The three lowest ¹D° levels of Li⁺, with all forces screened at κ = 0.03

Two electrons move in continuous space around a fixed nucleus of charge 3. In atomic units,
H = p₁²/2 + p₂²/2 − 3exp(−0.03r₁)/r₁ − 3exp(−0.03r₂)/r₂ + exp(−0.03r₁₂)/r₁₂.
The ¹D° sector has L = 2, odd parity and symmetry in the positions of 1 and 2. It has no s orbitals, so its continuum starts at E∞, the screened 2p energy of Li²⁺. Enclose its lowest levels E₁ ≤ E₂ ≤ E₃, relative to the binding energies Bₖ = E∞ − Eₖ, taking the bound on E₄ from a homotopy.

Bounds and the final ranges are rounded outwards (lower ends down, upper ends up), but Ritz values along the path to the nearest. Gaps, shortfalls and margins come from the printed numbers, unless stated otherwise.

The start. Dropping exp(−0.03r₁₂)/r₁₂ leaves H(0), two electrons in −3exp(−0.03r)/r. Counting nodes in interval arithmetic gives −1.0372070169 ≤ E∞ ≤ −1.0372070168. Every other orbital with l ≥ 1 lies above −0.42, and twice that exceeds E∞, so below E∞ one electron stays in 2p. Screening raises a level by between 0 and 0.09:
orbital | Coulomb | screened ≥ | Coulomb + 0.09
3d | −0.500000 | −0.414555 | −0.410000
4d | −0.281250 | −0.200053 | −0.191250
5d | −0.180000 | −0.103895 | −0.090000
6d | −0.125000 | −0.054647 | −0.035000
7d | −0.091837 | −0.027721 | −0.001837
8d | −0.070313 | −0.012759 | 0.019687
9d | −0.055556 | −0.004750 | 0.034444
Adding E∞, the lowest ¹D° levels of H(0) are at least −1.45177 (2p3d), −1.23727 (2p4d), −1.14111 (2p5d), −1.09186 (2p6d), −1.06493 (2p7d), −1.04997 (2p8d) and −1.04196 (2p9d).

The homotopy. H(t) = H(0) + t exp(−0.03r₁₂)/r₁₂ increases with t, so a lower bound on a level holds for all later t. Each step picks a t at which level j is still under the known bound ρ on level j + 1, and bounds level j by Temple's inequality, Eⱼ ≥ ⟨H⟩ − σ²/(ρ − ⟨H⟩), for a function of 147 terms with variance σ². It starts from H(0)'s level 7, and rounds each bound down:
t | known | ⟨H(t)⟩ | σ² | new
0.55 | E₇ ≥ −1.04196 | −1.042110 | 2.46e-8 | E₆ ≥ −1.04228
1 | E₆ ≥ −1.04228 | −1.042892 | 5.57e-8 | E₅ ≥ −1.04299
1 | E₅ ≥ −1.04299 | −1.053082 | 7.16e-7 | E₄ ≥ −1.05316
So the index falls from 7 to 4, and that level's Ritz value at t = 1 is −1.05314.

The lowest Ritz values along the path, in the homotopy's space of 147 terms:
t | E₁ | E₂ | E₃ | E₄ | E₅
0 | −1.45176 | −1.23726 | −1.14110 | −1.09185 | −1.06492
0.25 | −1.39066 | −1.20390 | −1.12164 | −1.08014 | −1.05791
0.5 | −1.33278 | −1.17310 | −1.10401 | −1.06978 | −1.05189
0.75 | −1.27833 | −1.14493 | −1.08825 | −1.06077 | −1.04688
1 | −1.22761 | −1.11950 | −1.07441 | −1.05314 | −1.04289

Temple and Lehmann. Take the bound on E₄ as ρ = −1.05316. No level lies between E₃ and ρ, so (H − E₃)(H + 1.05316) ≥ 0. Any ψ with ⟨H⟩ < −1.05316 and variance σ² then gives E₃ ≥ ⟨H⟩ − σ²/(−1.05316 − ⟨H⟩). Temple's bound uses the third Rayleigh–Ritz function, and Lehmann's the function that maximizes the right-hand side, among
ψ = [Aw₂P(Ω) + Aw₁P(Ω − 2)] exp(−1.5r₁ − 0.52r₂) + Aw₂P(Ω − 2) exp(−2.2r₁ − 2.2r₂) + (1 ↔ 2),
where wⱼ = xⱼ + iyⱼ, A = w₁z₂ − z₁w₂, and each P(n) is any polynomial of degree n in r₁, r₂, r₁₂ (absent for n < 0). The table gives the Ritz upper bound, that function's variance, the two lower bounds, and the gap from Lehmann to Ritz.
Ω | terms | Ritz | σ² | Temple | Lehmann | gap/B₃ | seconds
1 | 4 | −0.421 | 0.227 | – | – | – | 0.1
2 | 12 | −1.06008 | 0.00324 | −1.53 | −1.126 | 1.8 | 0.5
3 | 28 | −1.07178 | 0.00118 | −1.136 | −1.089 | 0.46 | 0.7
4 | 55 | −1.07407 | 2.06e-4 | −1.0840 | −1.0753 | 0.033 | 1
5 | 96 | −1.07437 | 4.01e-5 | −1.0763 | −1.07451 | 0.0038 | 3
6 | 154 | −1.074409 | 4.93e-6 | −1.07465 | −1.074420 | 3.0e-4 | 6
Up to Ω = 1 the Ritz value exceeds −1.05316, so no lower bound is given. Interval arithmetic certifies −1.074420 ≤ E₃ ≤ −1.074409, and the upper bound gives the scale B₃ ≈ 0.03720.

A certificate of 10 terms:
ψ = (1 − 0.19r₂ + 0.077r₁₂ − 0.016r₂² − 0.021r₂r₁₂ + 0.0024r₂³ + 0.0012r₂²r₁₂) Aw₂ exp(−1.5r₁ − 0.52r₂) + (−0.089 + 0.012r₂) Aw₁ exp(−1.5r₁ − 0.52r₂) + (0.69r₁₂) Aw₂ exp(−2.2r₁ − 2.2r₂) + (1 ↔ 2)
has ⟨H⟩ ≈ −1.0710 and σ² ≈ 3.60e-4. Subtracting 3.60e-4/0.01784 gives E₃ ≥ −1.092, which is 0.47 B₃ short of the upper bound. Refitting without each term in turn, with unrounded coefficients, multiplies the shortfall by 1.8, 1.2, 1.6, 1.1, 1.6, 2.2, 1.6, 1.4, 1.3, 1.2.

Uncertified moments of three trial functions for E₃, where a cusp is the mean logarithmic slope of ψ/A at contact:
function | Ritz, Ω = 2 | Lehmann, Ω = 2 (mostly level 2) | Ritz, Ω = 6
⟨r₁⟩ = ⟨r₂⟩ | 6.504 | 6.770 | 9.504
⟨r₁₂⟩ | 11.55 | 12.02 | 17.46
⟨1/r₁₂⟩ | 0.1288 | 0.09423 | 0.07497
cusp in r₁ (Kato's value: −1.5) | −1.493 | −1.499 | −1.500

Level 2. The lower bound on E₃, rounded down, now serves as ρ = −1.0745, with
ψ = [Aw₂P(Ω) + Aw₁P(Ω − 2)] exp(−1.5r₁ − 0.65r₂) + Aw₂P(Ω − 2) exp(−2.2r₁ − 2.2r₂) + (1 ↔ 2).
Ω | terms | Ritz | σ² | Temple | Lehmann | gap/B₂ | seconds
1 | 4 | −1.1082 | 0.00326 | −1.205 | −1.195 | 1.1 | 0.1
2 | 12 | −1.1178 | 9.21e-4 | −1.140 | −1.129 | 0.14 | 0.6
3 | 28 | −1.11940 | 9.07e-5 | −1.1215 | −1.12005 | 0.0079 | 1
4 | 55 | −1.119490 | 1.17e-5 | −1.11976 | −1.119572 | 0.0010 | 2
5 | 96 | −1.1194973 | 7.76e-7 | −1.119515 | −1.1195037 | 7.8e-5 | 3
6 | 154 | −1.11949763 | 5.55e-8 | −1.1194989 | −1.11949815 | 6.3e-6 | 6
So −1.11949815 ≤ E₂ ≤ −1.11949763, and the upper bound gives the scale B₂ ≈ 0.08229.

A certificate of 9 terms:
ψ = (1 − 0.31r₂ + 0.097r₁₂ + 0.046r₂² − 0.022r₂r₁₂ + 0.00086r₁r₁₂ − 0.0038r₂³ − 0.00014r₁r₂r₁₂ + 0.0005r₂r₁₂²) Aw₂ exp(−1.5r₁ − 0.65r₂) + (1 ↔ 2)
has ⟨H⟩ ≈ −1.11924 and σ² ≈ 1.61e-4. Subtracting 1.61e-4/0.04474 gives E₂ ≥ −1.1229, which is 0.041 B₂ short of the upper bound. Refitted without each term in turn, the shortfall grows by factors of 10, 5.9, 3.9, 3.2, 2.6, 1.0, 4.2, 1.0, 1.5.

Where the slack in E₂ is. By quadrature, each range of the larger distance holds these shares of the Ritz function's probability and variance:
max(r₁, r₂) | probability at Ω = 5 | σ² at Ω = 2 | σ² at Ω = 5
below 0.7 | < 0.1% | 6.3% | 15.9%
0.7 to 3 | 6.4% | 54.2% | 53.4%
3 to 10 | 41.3% | 30.1% | 22.5%
10 to 30 | 52.3% | 9.4% | 8.1%
above 30 | < 0.1% | < 0.1% | 0.1%

Level 1. The lower bound on E₂, rounded down, now serves as ρ = −1.12, with
ψ = [Aw₂P(Ω) + Aw₁P(Ω − 2)] exp(−1.5r₁ − 1.1r₂) + Aw₂P(Ω − 2) exp(−2.2r₁ − 2.2r₂) + (1 ↔ 2).
Ω | terms | Ritz | σ² | Temple | Lehmann | gap/B₁ | seconds
0 | 1 | −1.176 | 0.0235 | −1.60 | −1.60 | 2.2 | 0.09
1 | 4 | −1.218 | 0.00505 | −1.270 | −1.245 | 0.14 | 0.1
2 | 12 | −1.2265 | 0.00119 | −1.238 | −1.2287 | 0.012 | 0.5
3 | 28 | −1.22752 | 1.70e-4 | −1.2292 | −1.22770 | 9.5e-4 | 1
4 | 55 | −1.227609 | 1.45e-5 | −1.22775 | −1.227621 | 6.3e-5 | 2
5 | 96 | −1.22761499 | 1.06e-6 | −1.2276249 | −1.22761589 | 4.7e-6 | 4
6 | 154 | −1.227615289 | 6.34e-8 | −1.22761588 | −1.227615360 | 3.7e-7 | 7
At Ω = 2, by the unrounded values, Lehmann gives up about 0.0015 in ⟨H⟩ to cut σ² from 0.00119 to 3.79e-4. So −1.227615360 ≤ E₁ ≤ −1.227615289, and the upper bound gives the scale B₁ ≈ 0.1904.

A certificate of 8 terms:
ψ = (r₂ + 0.24r₁₂ + 0.022r₂³ − 0.021r₁r₂² + 0.019r₁r₂r₁₂) Aw₂ exp(−1.5r₁ − 1.1r₂) + (−0.67) Aw₁ exp(−1.5r₁ − 1.1r₂) + (2.1r₂ + 1.6r₁) Aw₂ exp(−2.2r₁ − 2.2r₂) + (1 ↔ 2)
has ⟨H⟩ ≈ −1.22617 and σ² ≈ 3.22e-4. Subtracting 3.22e-4/0.10617 gives E₁ ≥ −1.2293, which is 0.0088 B₁ short of the upper bound. Refitted without each term in turn, the shortfall grows by factors of 22, 4.7, 4.3, 2.1, 2.1, 5.4, 4.3, 1.9.

What mattered for E₁. With the space at Ω = 5 restricted in one way at a time, the unrounded bounds lie this far from the unrounded Ritz value at Ω = 6, in units of B₁:
restriction | terms | Ritz above | Lehmann below
full space | 96 | 1.5e-6 | 3.1e-6
without exp(−2.2r₁ − 2.2r₂) | 76 | 7.4e-6 | 1.1e-5
no r₁₂ in P | 41 | 0.0067 | 0.052
even powers of r₁₂ in P | 60 | 1.3e-4 | 0.0058
P linear in r₁₂ | 68 | 2.1e-5 | 5.6e-4
P quadratic in r₁₂ | 84 | 1.8e-6 | 1.4e-5
only the factor Aw₂ | 76 | 3.1e-6 | 5.9e-6

What the starting level buys:
start at t = 0 | steps in t | E₄ ≥ | margin over E₃'s upper bound, in B₃
E₄ ≥ −1.09186 | none | −1.09186 | too low
E₅ ≥ −1.06493 | 0.62 | −1.06558 | 0.24
E₆ ≥ −1.04997 | 0.58, 1 | −1.05319 | 0.57
E₇ ≥ −1.04196 | 0.55, 1, 1 | −1.05316 | 0.57

What follows. One unit of energy is about 27.211 eV, and the approximate values come from the lower ends. The last 2 columns show how far each lower bound falls short of the best upper one, divided by that level's scale.
k | Bₖ | ≈ Bₖ in eV | H(0) | Lehmann
1 | 0.190408272 to 0.190408344 | 5.18 | 1.2 | 3.7e-7
2 | 0.08229061 to 0.08229114 | 2.24 | 1.4 | 6.3e-6
3 | 0.037201 to 0.037213 | 1.01 | 1.8 | 3.0e-4
The fourth ¹D° level is bound by at most 0.016.